Rydberg blockade on a 20-site patch of the maple-leaf lattice, at detuning Δ = 6

20 atoms sit on a triangular grid of spacing 1 (dots are empty):
   1   2   3   .   .
 4   5   6   7   .   .
   8   .   9  10  11
12  13  14  15  16  17
  18  19  20   .   .
A radius of 1.3 blockades 39 pairs. No such pair may be doubly excited. In units of half the Rabi frequency, H = −Σ σˣᵢ − Δk on the allowed configurations, where k counts excited atoms and Δ = 6. Bound the lowest energy E₀.

Bounds, including those on Hψ/ψ, ⟨k⟩ and the cliques' levels, are rounded outwards (lower ones down, upper ones up) unless marked ≈. Widths come from the printed bounds.

Keeping the blockade only inside the cliques {1,4,5}, {2,3,6}, {7,9,10}, {8,12,13}, {11,16,17}, {14,15,20}, {18,19} enlarges the space, which can only lower the energy. Each clique is then a superatom whose drive grows as √size, with lowest level −(6 + √(36 + 4×3))/2 > −6.465 and −(6 + √(36 + 4×2))/2 > −6.317, so E₀ ≥ −6×6.465 − 6.317 = −45.107.

Off-diagonal elements are ≤ 0, so E₀ ≥ min Hψ/ψ for any ψ > 0 (Barta). The N(k) configurations with k excitations leave at most F(k) atoms free to be excited. Take ψ = 2.2ᵏ. Then Hψ/ψ (last column) is lowest for an excited set that leaves the most free:
k | N | such a set | its free atoms | F | −k/2.2 − 6k − 2.2F ≥
0 | 1 | {} | {1…20} | 20 | −44
1 | 20 | {17} | {1…10,12,13,14,15,18,19,20} | 17 | −43.86
2 | 151 | {1,3} | {8…20} | 13 | −41.51
3 | 541 | {1,8,18} | {3,6,7,9,10,11,14,15,16,17,20} | 11 | −43.57
4 | 949 | {1,3,8,18} | {9,10,11,14,15,16,17,20} | 8 | −43.42
5 | 755 | {1,3,8,17,18} | {9,10,14,15,20} | 5 | −43.28
6 | 210 | {1,3,8,9,18,20} | {11,16,17} | 3 | −45.33
7 | 9 | {1,3,8,9,11,18,20} | {} | 0 | −45.19
So this ψ gives E₀ ≥ −45.33. From above, ψ = 19ᵏ weights the rows by N×361ᵏ, mostly k = 6 (6.07%) and k = 7 (93.87%). The unrounded weights give ⟨k⟩ ≥ 6.938, so E₀ ≤ −(6 + 2/19)⟨k⟩ ≤ −42.35.

Now let ψ be any function of k. Barta gives E₀ ≥ −45.1 if every ratio r(k) = ψ(k+1)/ψ(k) has F(k)r(k) ≤ 45.1 − 6k − k/r(k−1). Rounding each down:
  r(0) = 45.1/20 → 2.255
  r(1) = (45.1 − 6 − 1/2.255)/17 → 2.273
  r(2) = (45.1 − 12 − 2/2.273)/13 → 2.478
  r(3) = (45.1 − 18 − 3/2.478)/11 → 2.353
  r(4) = (45.1 − 24 − 4/2.353)/8 → 2.425
  r(5) = (45.1 − 30 − 5/2.425)/5 → 2.607
  r(6) = (45.1 − 36 − 6/2.607)/3 → 2.266
and finally 45.1 − 42 − 7/2.266 ≈ 0.011 ≥ 0. This is a tridiagonal eigenproblem with squared off-diagonals (k+1)F(k) = 20, 34, 39, 44, 40, 30, 21. Rayleigh's upper bound replaces F(k) by its mean (k+1)N(k+1)/N(k), giving 20, 2²×151/20 ≈ 30.2, 3²×541/151 ≈ 32.2, 4²×949/541 ≈ 28.1, 5²×755/949 ≈ 19.9, 6²×210/755 ≈ 10.0, 7²×9/210 ≈ 2.10.

Barta's and Rayleigh's bounds, each optimized separately, with parameters counted after symmetry and widths relative to the 1.506 that driving provably gains below −42:
  ψ(k), from the two tridiagonal eigenvalues (7 parameters): [−45.0927, −42.3824], 180%
  a factor per excited atom (20 parameters, 0.1 s): [−44.8055, −43.4522], 90%
  × a function of k (26 parameters, 0.1 s): [−44.0375, −43.4522], 39%
  × a factor per free atom (45 parameters, 0.8 s): [−43.5594, −43.4957], 4.2%
  × pair factors at distance 2 in the blockade graph (80 parameters, 3 s): [−43.5398, −43.4977], 2.8%
  eigenvector (all 2636 configurations): [−43.5061, −43.5060]

With 80 parameters, the ψ found by minimizing ⟨H⟩ has min Hψ/ψ ≈ −70.19, while Barta's best ψ has ⟨H⟩ ≈ −43.47.

Eigenvectors also give E₀ ≥ −41.8169 at Δ = 5.75 and −45.1997 at 6.25. By concavity in Δ, the ground state's ⟨k⟩ lies between 4(43.506 − 41.8169) = 6.7564 and 4(45.1997 − 43.506) = 6.7748. So a measurement finds one of the 9 maximum independent sets with probability ≥ ⟨k⟩ − 6 ≥ 0.7564 (numerically 0.79).